What an optimal T2′ certificate looks like

Example 1: hydrazine with its N2–H6 bond stretched to 2.25 Å, in 6-31G*

Hydrazine (H₄N₂, SMILES NN, with its heavy atoms numbered from the left), with its N2–H6 bond stretched from 1.02 to 2.25 Å. Its nuclei are fixed at these points, in Å:
N1 −0.074 0.15 −0.734
N2 −0.162 0.002 0.681
H3 0.887 0.124 −1.08
H4 −0.586 −0.618 −1.158
H5 0.031 0.908 1.1
H6 1.315 −1.483 1.504
We keep 14 electrons in 34 localized RHF/6-31G* orbitals, and freeze 4 core electrons. Filled in Hartree–Fock: 1 = sp(N1), 2 = σ(N1–N2), 3 = σ(N1–H3), 4 = σ(N1–H4), 5 = sp(N2), 6 = σ(N2–H5), 7 = σ(N2–H6). Empty: 8 = σ*(N1–N2), 9 = σ*(N1–H3), 10 = σ*(N1–H4), 11 = σ*(N2–H5), 12 = σ*(N2–H6). Outer (empty, and beyond the valence shells): 13–21 = s, px, py, pz, dxy, dyz, dz², dxz, dx²−y² on N1; 22–30 = s, px, py, pz, dxy, dyz, dz², dxz, dx²−y² on N2; 31 = s on H3; 32 = s on H4; 33 = s on H5; 34 = s on H6.

H is the Hamiltonian in these orbitals, defined by its integrals rounded to doubles, and E₀ is its lowest singlet energy, in this finite basis and not the continuum. Energies are in millihartree, measured from the Hartree–Fock energy, rounded to −110.95638 hartree. Hartree–Fock means the solution that our iterations reach, which need not be the lowest. Bounds are proved, rounding errors included, and other numbers are only computed. The bounds are rounded outwards, and the windows between them come from the printed numbers. A solve can stop short of its optimum, usually by under 0.1 millihartree, so two solves of the same program can differ slightly.

A lower bound L comes from a semidefinite program that writes H − L as a sum of squares, plus terms that vanish at this electron number and spin. The P, Q and G conditions supply the squares O†O in which O is a sum of terms a_p a_q (P), of terms a†_p a†_q (Q), or of terms a†_p a_q and a constant (G). The T2′ condition supplies (C + u)†(C + u) + (C + v)(C + v)†, whose three-body parts cancel. Here C is a sum of cubic terms a†_p a_q a_r, and u and v are sums of single annihilators. We use the doublet part of T2′, in which C has spin ½ and is a sum of terms E_pq a_r, where E_pq = a†_p↑ a_q↑ + a†_p↓ a_q↓. The dual program minimizes the energy over one- and two-electron density matrices that give the vanishing terms a zero mean and no allowed square a negative one. No real state need have these relaxed density matrices. A square's mean is a quadratic form in its coefficients, so each condition says that this form's matrix has no negative eigenvalue. To write it, we normal-order the terms with respect to Hartree–Fock, and count distinct products of spin-orbital operators as orthonormal.

An upper bound comes from a trial state, for which we try two or more choices of orbitals and starting point, suggested by a rough solve with T2′, and keep the most promising. Apart from the bound, we compute the state's second-order perturbation correction, from a random sample of its terms if there are too many to sum. After the rough solve, each solve starts near the trial state's density matrices or from an earlier solution, so a relaxed value that hardly affects the lower bound can stay too close to the trial state's.

A selected-CI trial state of about 1.5 million determinants in localized orbitals gives E₀ ≤ −431.7, and second-order perturbation theory would lower its energy by 10.7. P, Q and G give E₀ ≥ −557.5, so the window between the bounds is 125.8 wide. Adding T2′ gives E₀ ≥ −446.8, a window of 15.1.

Where the energy is. The pair energy of two occupied orbitals is the mean of the terms of H that move an electron from each into the empty orbitals.
pair (a selection) | in the trial state | relaxed, with P, Q and G | relaxed, with T2′ too
1,1: sp(N1), sp(N1) | −19.9 | −28.4 | −20.8
1,2: sp(N1), σ(N1–N2) | −19.0 | −25.0 | −20.2
1,3: sp(N1), σ(N1–H3) | −16.4 | −20.9 | −17.6
1,4: sp(N1), σ(N1–H4) | −16.2 | −20.6 | −17.4
2,2: σ(N1–N2), σ(N1–N2) | −24.4 | −34.7 | −25.1
2,3: σ(N1–N2), σ(N1–H3) | −12.0 | −16.9 | −12.9
2,5: σ(N1–N2), sp(N2) | −13.4 | −16.8 | −14.4
3,3: σ(N1–H3), σ(N1–H3) | −22.5 | −31.9 | −23.3
4,4: σ(N1–H4), σ(N1–H4) | −22.8 | −32.3 | −23.7
5,5: sp(N2), sp(N2) | −21.1 | −30.9 | −22.1
6,6: σ(N2–H5), σ(N2–H5) | −22.6 | −32.7 | −23.5
7,7: σ(N2–H6), σ(N2–H6) | −67.8 | −67.2 | −67.0

Where the slack is. The certificate isn't unique, since a conserved quantity such as N̂ times an annihilator can be moved between C and u and v. We move all of those out of C, which makes its coefficients traceless. A block's weight is the sum of its squared coefficients, its rank counts its orthogonal squares that weigh over 1 millihartree, and its slack is the mean of its squares in the trial state. The slacks add up to the window, apart from rounding. A spin multiplet of squares counts once in the rank, and in full in the weight. With T2′, the ranks can depend on how many squares our solver starts with, and need not be what the optimum requires. With P, Q and G alone:
block | rank | weight | slack
singlet P | 380 | 39000 | 20.20
triplet P | 296 | 73000 | 14.73
singlet Q | 19 | 1600 | 6.41
triplet Q | 1 | 38 | 0.23
singlet G | 194 | 55000 | 62.23
triplet G | 116 | 27000 | 21.93
With T2′:
block | rank | weight | slack
singlet P | 117 | 9200 | 0.20
triplet P | 71 | 5500 | 0.02
singlet Q | 2 | 240 | 0.14
triplet Q | 0 | under 1 | 0.00
singlet G | 20 | 4500 | 1.90
triplet G | 4 | 18 | 0.00
T2′ | 38 | 79000 | 12.78

Dressed annihilators. The Hartree–Fock state is annihilated by a_s if s is empty and by a†_s if s is filled. So call a_s the leading term of s, in u if s is empty and in v if it is filled. Let Z be the Gram matrix of the T2′ squares' coefficients, shared equally between the two spins, and let W be its block on the leading terms. Column s of Z W⁻¹ defines a square τ_s with the coefficient 1 on the leading term of s and 0 on the other leading terms. Here W is nearly singular, so in forming the τ_s we don't count the leading term of 12. With no repulsion, W could be f − μ on the empty orbitals and μ − f on the filled ones, for the Fock matrix f and a Fermi level μ. The table compares them, for the valence orbitals and one outer orbital of each type. It then gives, in thousandths, the trial state's mean of the leading term's square alone (n_s or 1 − n_s, for one spin), its mean of τ_s, and the mean of τ_s at the relaxed density matrices of P, Q and G, where a negative value is a violation. We start the solver with each W_ss near |f_ss − μ|. We stop it once the bound has settled, so a W_ss that hardly affects the bound can still be well off its optimal value.
orbital (a selection) | f_ss | W_ss | leading term alone | τ_s | τ_s, relaxed
1 sp(N1) | −543 | 170 | 30.4 | 3.02 | −16.3
2 σ(N1–N2) | −881 | 472 | 23.8 | 1.08 | −16.2
3 σ(N1–H3) | −842 | 477 | 16.8 | 0.85 | −10.1
4 σ(N1–H4) | −850 | 479 | 15.3 | 0.71 | −8.8
5 sp(N2) | −605 | 181 | 22.9 | 2.26 | 3.3
6 σ(N2–H5) | −886 | 486 | 16.1 | 0.76 | −8.2
7 σ(N2–H6) | −352 | 90 | 223.7 | 3.08 | −5.7
8 σ*(N1–N2) | 511 | 347 | 23.8 | 0.89 | −8.8
9 σ*(N1–H3) | 559 | 433 | 13.1 | 0.51 | −2.7
10 σ*(N1–H4) | 571 | 441 | 11.7 | 0.44 | −2.1
11 σ*(N2–H5) | 558 | 446 | 14.2 | 0.49 | −3.4
12 σ*(N2–H6) | 75 | 57 | 235.3 | – | –
13 outer s(N1) | 1577 | 1403 | 1.7 | 0.11 | −0.4
14 outer px(N1) | 1126 | 998 | 2.4 | 0.17 | −0.7
17 outer dxy(N1) | 2123 | 1925 | 2.2 | 0.12 | −1.1
31 outer s(H3) | 966 | 840 | 1.0 | 0.12 | 0.0

Off the diagonal:
orbitals (a selection) | f_st | W_st
5,6 (occupied) | −180 | 157
2,6 (occupied) | −166 | 138
3,4 (occupied) | −164 | 144
2,5 (occupied) | −154 | 128
16,19 (empty) | 414 | 387
10,32 (empty) | 413 | 342
11,33 (empty) | 408 | 339
9,31 (empty) | 405 | 333

Double excitations. If the state has the amplitude t on the excitation i↑ j↓ → a↑ b↓, then to first order τ_a needs the term −t E_bj a_i and τ_i the term t E_jb a_a, in order to vanish on it. First-order perturbation theory with the diagonal of f gives t = −(ai|bj)/Δ, where Δ = f_aa + f_bb − f_ii − f_jj. The trial state's counterpart is ⟨a†_a↑ a†_b↓ a_j↓ a_i↑⟩.
i,j → a,b (a selection) | (ai|bj) | Δ | first-order t | trial state | coefficient in τ_a | in τ_i
1,1 → 8,8: sp(N1), sp(N1) → σ*(N1–N2), σ*(N1–N2) | 33 | 2108 | −0.016 | −0.020 | 0.023 | −0.026
1,1 → 12,12: sp(N1), sp(N1) → σ*(N2–H6), σ*(N2–H6) | 44 | 1236 | −0.036 | −0.033 | – | −0.060
1,1 → 15,15: sp(N1), sp(N1) → outer py(N1), outer py(N1) | 81 | 3142 | −0.026 | −0.031 | 0.033 | −0.015
1,7 → 12,12: sp(N1), σ(N2–H6) → σ*(N2–H6), σ*(N2–H6) | 7 | 1045 | −0.007 | −0.078 | – | −0.104
2,1 → 8,12: σ(N1–N2), sp(N1) → σ*(N1–N2), σ*(N2–H6) | 58 | 2010 | −0.029 | −0.026 | 0.036 | −0.039
2,2 → 8,8: σ(N1–N2), σ(N1–N2) → σ*(N1–N2), σ*(N1–N2) | 187 | 2784 | −0.067 | −0.082 | 0.085 | −0.082
2,7 → 8,12: σ(N1–N2), σ(N2–H6) → σ*(N1–N2), σ*(N2–H6) | −56 | 1819 | 0.031 | 0.020 | −0.030 | 0.028
3,1 → 9,15: σ(N1–H3), sp(N1) → σ*(N1–H3), outer py(N1) | −62 | 2972 | 0.021 | 0.021 | −0.023 | 0.017
3,3 → 9,9: σ(N1–H3), σ(N1–H3) → σ*(N1–H3), σ*(N1–H3) | 168 | 2802 | −0.060 | −0.076 | 0.073 | −0.065
3,3 → 31,31: σ(N1–H3), σ(N1–H3) → outer s(H3), outer s(H3) | 65 | 3616 | −0.018 | −0.019 | 0.020 | −0.016
3,4 → 9,10: σ(N1–H3), σ(N1–H4) → σ*(N1–H3), σ*(N1–H4) | 57 | 2822 | −0.020 | −0.019 | 0.020 | −0.015
3,7 → 12,12: σ(N1–H3), σ(N2–H6) → σ*(N2–H6), σ*(N2–H6) | 2 | 1344 | −0.001 | 0.022 | – | 0.035
4,4 → 10,10: σ(N1–H4), σ(N1–H4) → σ*(N1–H4), σ*(N1–H4) | 170 | 2842 | −0.060 | −0.077 | 0.073 | −0.064
5,5 → 8,8: sp(N2), sp(N2) → σ*(N1–N2), σ*(N1–N2) | 40 | 2232 | −0.018 | −0.025 | 0.028 | −0.037
5,5 → 12,12: sp(N2), sp(N2) → σ*(N2–H6), σ*(N2–H6) | 45 | 1360 | −0.033 | −0.023 | – | −0.094
5,5 → 23,23: sp(N2), sp(N2) → outer px(N2), outer px(N2) | 58 | 3222 | −0.018 | −0.020 | 0.023 | −0.009
5,7 → 12,12: sp(N2), σ(N2–H6) → σ*(N2–H6), σ*(N2–H6) | −1 | 1107 | 0.001 | 0.055 | – | 0.101
6,6 → 11,11: σ(N2–H5), σ(N2–H5) → σ*(N2–H5), σ*(N2–H5) | 167 | 2888 | −0.058 | −0.076 | 0.070 | −0.065
6,7 → 11,12: σ(N2–H5), σ(N2–H6) → σ*(N2–H5), σ*(N2–H6) | 59 | 1871 | −0.032 | −0.021 | 0.028 | −0.024
7,7 → 8,12: σ(N2–H6), σ(N2–H6) → σ*(N1–N2), σ*(N2–H6) | −11 | 1290 | 0.009 | 0.032 | 0.008 | 0.059
7,7 → 11,12: σ(N2–H6), σ(N2–H6) → σ*(N2–H5), σ*(N2–H6) | 5 | 1337 | −0.004 | −0.028 | −0.019 | −0.045
7,7 → 12,12: σ(N2–H6), σ(N2–H6) → σ*(N2–H6), σ*(N2–H6) | 181 | 854 | −0.212 | −0.362 | – | −0.517

Other terms. These are the largest coefficients of E_pq a_r in some of the τ_s. Before each we give the integral (sr|pq), to which its product with a†_s contributes.

τ_1, led by sp(N1):
p,q,r | (sr|pq) | coefficient
7,7,12: σ(N2–H6), σ(N2–H6), σ*(N2–H6) | −50 | 0.30
34,34,12: outer s(H6), outer s(H6), σ*(N2–H6) | −58 | 0.29
34,34,7: outer s(H6), outer s(H6), σ(N2–H6) | 39 | −0.25
7,12,7: σ(N2–H6), σ*(N2–H6), σ(N2–H6) | −44 | 0.24
12,12,12: σ*(N2–H6), σ*(N2–H6), σ*(N2–H6) | −43 | 0.21
17,17,1: outer dxy(N1), outer dxy(N1), sp(N1) | 618 | −0.21
21,21,1: outer dx²−y²(N1), outer dx²−y²(N1), sp(N1) | 615 | −0.19
15,15,1: outer py(N1), outer py(N1), sp(N1) | 511 | −0.18

τ_6, led by σ(N2–H5):
p,q,r | (sr|pq) | coefficient
33,33,6: outer s(H5), outer s(H5), σ(N2–H5) | 506 | −0.18
11,11,6: σ*(N2–H5), σ*(N2–H5), σ(N2–H5) | 683 | −0.16
33,33,11: outer s(H5), outer s(H5), σ*(N2–H5) | −96 | 0.15
33,11,33: outer s(H5), σ*(N2–H5), outer s(H5) | −70 | 0.14
6,6,6: σ(N2–H5), σ(N2–H5), σ(N2–H5) | 792 | −0.12
33,11,11: outer s(H5), σ*(N2–H5), σ*(N2–H5) | −23 | 0.10
11,33,6: σ*(N2–H5), outer s(H5), σ(N2–H5) | 158 | −0.09
11,30,6: σ*(N2–H5), outer dx²−y²(N2), σ(N2–H5) | −36 | 0.08

τ_7, led by σ(N2–H6):
p,q,r | (sr|pq) | coefficient
34,34,12: outer s(H6), outer s(H6), σ*(N2–H6) | −175 | 0.55
7,12,12: σ(N2–H6), σ*(N2–H6), σ*(N2–H6) | 181 | −0.52
34,34,7: outer s(H6), outer s(H6), σ(N2–H6) | 424 | −0.49
7,12,7: σ(N2–H6), σ*(N2–H6), σ(N2–H6) | −4 | 0.48
7,7,12: σ(N2–H6), σ(N2–H6), σ*(N2–H6) | −4 | 0.44
7,7,7: σ(N2–H6), σ(N2–H6), σ(N2–H6) | 434 | −0.37
12,12,12: σ*(N2–H6), σ*(N2–H6), σ*(N2–H6) | 42 | 0.21
12,12,7: σ*(N2–H6), σ*(N2–H6), σ(N2–H6) | 440 | −0.18

τ_8, led by σ*(N1–N2):
p,q,r | (sr|pq) | coefficient
5,5,2: sp(N2), sp(N2), σ(N1–N2) | −142 | −0.09
8,2,2: σ*(N1–N2), σ(N1–N2), σ(N1–N2) | 187 | 0.09
1,1,2: sp(N1), sp(N1), σ(N1–N2) | 123 | 0.08
6,6,2: σ(N2–H5), σ(N2–H5), σ(N1–N2) | −124 | −0.08
3,3,2: σ(N1–H3), σ(N1–H3), σ(N1–N2) | 122 | 0.07
4,4,2: σ(N1–H4), σ(N1–H4), σ(N1–N2) | 122 | 0.07
26,26,2: outer dxy(N2), outer dxy(N2), σ(N1–N2) | −128 | −0.07
27,27,2: outer dyz(N2), outer dyz(N2), σ(N1–N2) | −126 | −0.07

How the squares rebuild H. The term a†_s↑ a†_p↓ a_q↓ a_r↑ has the coefficient (sr|pq) in H. The T2′ squares supply it through products of a cubic term with a single operator from u or v, which can carry any of the four indices, and through products of two cubic terms. Up to rounding, the parts in each row add up to the integral.
integral (a selection) | value | single s | single r | single p | single q | two cubic terms | P | Q and G
(1,2|1,2) | 32 | 2 | 2 | 2 | 2 | −3 | 1 | 26
(1,3|1,3) | 36 | 2 | 3 | 2 | 3 | −5 | 1 | 31
(1,3|17,3) | 37 | 0 | 6 | 21 | 6 | 2 | 1 | 2
(1,4|13,14) | −28 | −5 | −11 | −4 | −1 | −4 | −1 | −1
(1,7|12,7) | −44 | −7 | −11 | −3 | −11 | −9 | 0 | −2
(2,8|2,8) | 187 | 36 | 33 | 36 | 33 | 17 | 3 | 29
(5,7|12,26) | −28 | −4 | 0 | 0 | −20 | −1 | 0 | −2
(7,12|7,12) | 181 | 46 | 17 | 46 | 17 | 37 | 2 | 17
(7,12|23,12) | −72 | −5 | −2 | −29 | −1 | −23 | 1 | −12
(7,12|34,12) | −84 | −13 | −3 | −28 | −2 | −20 | −18 | −2
(10,32|10,32) | 99 | −3 | 5 | −3 | 5 | −6 | 100 | 1
(11,33|11,33) | 100 | −4 | 3 | −4 | 3 | −6 | 107 | 1

Example 2: hydrazoic acid with its N1–H bond stretched to 1.15 Å, in 6-31G*

The definitions and methods carry over from above, with every symbol now referring to this example.

Hydrazoic acid (HN₃, SMILES N=[N+]=[N-], with its heavy atoms numbered from the left), with its N1–H bond stretched from 1.00 to 1.15 Å. Its nuclei are fixed at these points, in Å:
N1 0.141 −1.068 0
N2 −0.038 0.105 0
N3 0.002 1.224 0
H −0.728 −1.822 0
We keep 16 electrons in 41 localized RHF/6-31G* orbitals, and freeze 6 core electrons. Filled in Hartree–Fock: 1 = sp(N1), 2 = σ(N1–N2), 3 = πz(N1–N2), 4 = σ(N1–H), 5 = σ(N2–N3), 6 = π(N2–N3), 7 = πz(N2–N3), 8 = sp(N3). Empty: 9 = σ*(N1–N2), 10 = πz*(N1–N2–N3), 11 = σ*(N1–H), 12 = π*(N2–N3), 13 = σ*(N2–N3). Outer (empty, and beyond the valence shells): 14–22 = s, px, py, pz, dxy, dyz, dz², dxz, dx²−y² on N1; 23–31 = s, px, py, pz, dxy, dyz, dz², dxz, dx²−y² on N2; 32–40 = s, px, py, pz, dxy, dyz, dz², dxz, dx²−y² on N3; 41 = s on H.

Energies are in millihartree, measured from the Hartree–Fock energy, rounded to −163.81380 hartree.

A selected-CI trial state of about 2 million determinants in localized orbitals gives E₀ ≤ −503.9, and second-order perturbation theory would lower its energy by 13.2. P, Q and G give E₀ ≥ −680.0, so the window between the bounds is 176.1 wide. Adding T2′ gives E₀ ≥ −524.6, a window of 20.7.

Where the energy is.
pair (a selection) | in the trial state | relaxed, with P, Q and G | relaxed, with T2′ too
2,3: σ(N1–N2), πz(N1–N2) | −23.1 | −32.4 | −24.5
4,4: σ(N1–H), σ(N1–H) | −25.0 | −34.3 | −26.0
5,6: σ(N2–N3), π(N2–N3) | −25.0 | −34.8 | −26.4
5,7: σ(N2–N3), πz(N2–N3) | −23.7 | −33.3 | −25.1
6,6: π(N2–N3), π(N2–N3) | −25.0 | −32.5 | −25.9
6,7: π(N2–N3), πz(N2–N3) | −38.1 | −46.3 | −39.6
8,8: sp(N3), sp(N3) | −21.7 | −32.1 | −22.9

Where the slack is. With P, Q and G alone:
block | rank | weight | slack
singlet P | 551 | 55000 | 26.76
triplet P | 440 | 110000 | 20.77
singlet Q | 21 | 2000 | 8.41
triplet Q | 2 | 210 | 1.14
singlet G | 261 | 78000 | 88.06
triplet G | 153 | 36000 | 30.84
With T2′:
block | rank | weight | slack
singlet P | 188 | 12000 | 0.25
triplet P | 121 | 8400 | 0.02
singlet Q | 2 | 91 | 0.05
triplet Q | 0 | under 1 | 0.00
singlet G | 23 | 6700 | 2.83
triplet G | 2 | 17 | 0.00
T2′ | 47 | 110000 | 17.53

Dressed annihilators.
orbital (a selection) | f_ss | W_ss | leading term alone | τ_s | τ_s, relaxed
1 sp(N1) | −631 | 299 | 25.4 | 1.75 | −10.5
2 σ(N1–N2) | −1278 | 865 | 14.4 | 0.75 | −13.2
3 πz(N1–N2) | −496 | 198 | 33.1 | 1.95 | −1.2
4 σ(N1–H) | −759 | 466 | 22.4 | 1.03 | −12.2
5 σ(N2–N3) | −1388 | 951 | 11.9 | 0.60 | −10.1
6 π(N2–N3) | −649 | 333 | 35.1 | 1.35 | −15.0
7 πz(N2–N3) | −611 | 292 | 34.1 | 1.38 | −6.5
8 sp(N3) | −725 | 353 | 16.5 | 0.95 | −8.7
9 σ*(N1–N2) | 894 | 639 | 12.9 | 0.65 | −6.5
10 πz*(N1–N2–N3) | 258 | 126 | 49.0 | 2.05 | −24.7
11 σ*(N1–H) | 415 | 259 | 16.2 | 0.95 | −2.5
12 π*(N2–N3) | 248 | 103 | 45.4 | 2.86 | −15.4
13 σ*(N2–N3) | 1069 | 817 | 11.0 | 0.49 | −5.0
14 outer s(N1) | 1482 | 1284 | 2.3 | 0.14 | −0.4
15 outer px(N1) | 1096 | 910 | 3.4 | 0.18 | −0.2
18 outer dxy(N1) | 2477 | 2194 | 1.8 | 0.12 | −1.0
41 outer s(H) | 910 | 716 | 0.8 | 0.13 | 0.2

Off the diagonal:
orbitals (a selection) | f_st | W_st
5,8 (occupied) | −193 | 168
1,2 (occupied) | −184 | 156
1,4 (occupied) | −174 | 146
3,7 (occupied) | −148 | 120
29,31 (empty) | 630 | 583
28,37 (empty) | 574 | 540
27,36 (empty) | 565 | 532
19,28 (empty) | 548 | 515

Double excitations.
i,j → a,b (a selection) | (ai|bj) | Δ | first-order t | trial state | coefficient in τ_a | in τ_i
1,1 → 12,12: sp(N1), sp(N1) → π*(N2–N3), π*(N2–N3) | 52 | 1758 | −0.030 | −0.041 | 0.050 | −0.053
1,1 → 15,15: sp(N1), sp(N1) → outer px(N1), outer px(N1) | 64 | 3454 | −0.019 | −0.022 | 0.025 | −0.013
1,6 → 12,12: sp(N1), π(N2–N3) → π*(N2–N3), π*(N2–N3) | −18 | 1776 | 0.010 | 0.024 | −0.031 | 0.027
2,2 → 9,9: σ(N1–N2), σ(N1–N2) → σ*(N1–N2), σ*(N1–N2) | 177 | 4344 | −0.041 | −0.046 | 0.046 | −0.045
2,3 → 9,10: σ(N1–N2), πz(N1–N2) → σ*(N1–N2), πz*(N1–N2–N3) | 102 | 2926 | −0.035 | −0.036 | 0.038 | −0.039
3,1 → 10,12: πz(N1–N2), sp(N1) → πz*(N1–N2–N3), π*(N2–N3) | −55 | 1633 | 0.034 | 0.040 | −0.047 | 0.056
3,3 → 10,10: πz(N1–N2), πz(N1–N2) → πz*(N1–N2–N3), πz*(N1–N2–N3) | 113 | 1508 | −0.075 | −0.085 | 0.101 | −0.115
3,3 → 17,17: πz(N1–N2), πz(N1–N2) → outer pz(N1), outer pz(N1) | 87 | 2932 | −0.030 | −0.029 | 0.035 | −0.015
3,4 → 10,12: πz(N1–N2), σ(N1–H) → πz*(N1–N2–N3), π*(N2–N3) | 38 | 1761 | −0.022 | −0.023 | 0.032 | −0.035
3,7 → 10,10: πz(N1–N2), πz(N2–N3) → πz*(N1–N2–N3), πz*(N1–N2–N3) | −9 | 1623 | 0.006 | 0.029 | −0.037 | 0.030
4,3 → 11,17: σ(N1–H), πz(N1–N2) → σ*(N1–H), outer pz(N1) | −66 | 2640 | 0.025 | 0.023 | −0.026 | 0.021
4,4 → 11,11: σ(N1–H), σ(N1–H) → σ*(N1–H), σ*(N1–H) | 167 | 2348 | −0.071 | −0.094 | 0.092 | −0.080
5,5 → 13,13: σ(N2–N3), σ(N2–N3) → σ*(N2–N3), σ*(N2–N3) | 173 | 4914 | −0.035 | −0.039 | 0.039 | −0.037
6,5 → 12,13: π(N2–N3), σ(N2–N3) → π*(N2–N3), σ*(N2–N3) | 127 | 3354 | −0.038 | −0.037 | 0.041 | −0.040
6,6 → 12,12: π(N2–N3), π(N2–N3) → π*(N2–N3), π*(N2–N3) | 156 | 1794 | −0.087 | −0.102 | 0.111 | −0.114
7,1 → 10,12: πz(N2–N3), sp(N1) → πz*(N1–N2–N3), π*(N2–N3) | 21 | 1748 | −0.012 | −0.024 | 0.030 | −0.028
7,5 → 10,13: πz(N2–N3), σ(N2–N3) → πz*(N1–N2–N3), σ*(N2–N3) | −119 | 3326 | 0.036 | 0.035 | −0.039 | 0.040
7,6 → 10,12: πz(N2–N3), π(N2–N3) → πz*(N1–N2–N3), π*(N2–N3) | −118 | 1766 | 0.067 | 0.063 | −0.076 | 0.080
7,7 → 10,10: πz(N2–N3), πz(N2–N3) → πz*(N1–N2–N3), πz*(N1–N2–N3) | 138 | 1738 | −0.079 | −0.089 | 0.100 | −0.107
8,8 → 10,10: sp(N3), sp(N3) → πz*(N1–N2–N3), πz*(N1–N2–N3) | 47 | 1966 | −0.024 | −0.027 | 0.036 | −0.042
8,8 → 12,12: sp(N3), sp(N3) → π*(N2–N3), π*(N2–N3) | 67 | 1946 | −0.034 | −0.042 | 0.050 | −0.064
8,8 → 32,32: sp(N3), sp(N3) → outer s(N3), outer s(N3) | 88 | 4170 | −0.021 | −0.025 | 0.026 | −0.019
8,8 → 34,34: sp(N3), sp(N3) → outer py(N3), outer py(N3) | 57 | 3210 | −0.018 | −0.022 | 0.023 | −0.015

Other terms.

τ_3, led by πz(N1–N2):
p,q,r | (sr|pq) | coefficient
21,21,10: outer dxz(N1), outer dxz(N1), πz*(N1–N2–N3) | 135 | −0.18
20,20,10: outer dz²(N1), outer dz²(N1), πz*(N1–N2–N3) | 142 | −0.17
17,17,10: outer pz(N1), outer pz(N1), πz*(N1–N2–N3) | 117 | −0.17
17,17,3: outer pz(N1), outer pz(N1), πz(N1–N2) | 490 | −0.16
19,19,10: outer dyz(N1), outer dyz(N1), πz*(N1–N2–N3) | 131 | −0.16
11,11,10: σ*(N1–H), σ*(N1–H), πz*(N1–N2–N3) | 106 | −0.16
1,1,10: sp(N1), sp(N1), πz*(N1–N2–N3) | 132 | −0.15
14,14,10: outer s(N1), outer s(N1), πz*(N1–N2–N3) | 102 | −0.15

τ_6, led by π(N2–N3):
p,q,r | (sr|pq) | coefficient
33,33,12: outer px(N3), outer px(N3), π*(N2–N3) | −102 | 0.13
39,39,12: outer dxz(N3), outer dxz(N3), π*(N2–N3) | −124 | 0.12
8,8,12: sp(N3), sp(N3), π*(N2–N3) | −147 | 0.12
6,12,12: π(N2–N3), π*(N2–N3), π*(N2–N3) | 156 | −0.11
32,32,12: outer s(N3), outer s(N3), π*(N2–N3) | −98 | 0.10
40,40,12: outer dx²−y²(N3), outer dx²−y²(N3), π*(N2–N3) | −119 | 0.10
36,36,12: outer dxy(N3), outer dxy(N3), π*(N2–N3) | −114 | 0.10
33,12,33: outer px(N3), π*(N2–N3), outer px(N3) | −52 | 0.10

τ_7, led by πz(N2–N3):
p,q,r | (sr|pq) | coefficient
38,38,10: outer dz²(N3), outer dz²(N3), πz*(N1–N2–N3) | 131 | −0.15
39,39,10: outer dxz(N3), outer dxz(N3), πz*(N1–N2–N3) | 125 | −0.15
35,35,10: outer pz(N3), outer pz(N3), πz*(N1–N2–N3) | 105 | −0.14
8,8,10: sp(N3), sp(N3), πz*(N1–N2–N3) | 151 | −0.14
37,37,10: outer dyz(N3), outer dyz(N3), πz*(N1–N2–N3) | 118 | −0.13
32,32,10: outer s(N3), outer s(N3), πz*(N1–N2–N3) | 100 | −0.12
33,33,10: outer px(N3), outer px(N3), πz*(N1–N2–N3) | 87 | −0.11
7,10,10: πz(N2–N3), πz*(N1–N2–N3), πz*(N1–N2–N3) | 138 | −0.11

τ_10, led by πz*(N1–N2–N3):
p,q,r | (sr|pq) | coefficient
20,20,3: outer dz²(N1), outer dz²(N1), πz(N1–N2) | 142 | 0.17
21,21,3: outer dxz(N1), outer dxz(N1), πz(N1–N2) | 135 | 0.17
8,8,7: sp(N3), sp(N3), πz(N2–N3) | 151 | 0.17
1,1,3: sp(N1), sp(N1), πz(N1–N2) | 132 | 0.16
17,17,3: outer pz(N1), outer pz(N1), πz(N1–N2) | 117 | 0.16
19,19,3: outer dyz(N1), outer dyz(N1), πz(N1–N2) | 131 | 0.15
14,14,3: outer s(N1), outer s(N1), πz(N1–N2) | 102 | 0.15
11,11,3: σ*(N1–H), σ*(N1–H), πz(N1–N2) | 106 | 0.15

How the squares rebuild H.
integral (a selection) | value | single s | single r | single p | single q | two cubic terms | P | Q and G
(1,3|20,3) | 57 | 3 | 3 | 32 | 1 | 4 | 0 | 14
(2,9|2,9) | 177 | 39 | 32 | 39 | 32 | 6 | 4 | 26
(3,20|14,17) | 68 | 7 | 42 | 1 | −2 | 4 | 0 | 15
(4,41|11,41) | −74 | −13 | −15 | 0 | −22 | −2 | −21 | −1
(5,6|5,6) | 88 | 26 | 10 | 26 | 10 | 6 | 1 | 9
(5,6|5,27) | 56 | 11 | 1 | 13 | 25 | 2 | 0 | 4
(5,7|5,7) | 86 | 26 | 9 | 26 | 9 | 6 | 1 | 9
(5,13|5,13) | 173 | 35 | 35 | 35 | 35 | 5 | 3 | 25
(7,8|12,39) | −43 | −15 | −3 | −3 | −13 | −4 | 0 | −7
(11,41|11,41) | 101 | −1 | −1 | −1 | −1 | −3 | 107 | 1
(32,35|32,35) | 89 | 2 | 5 | 2 | 5 | 17 | 50 | 8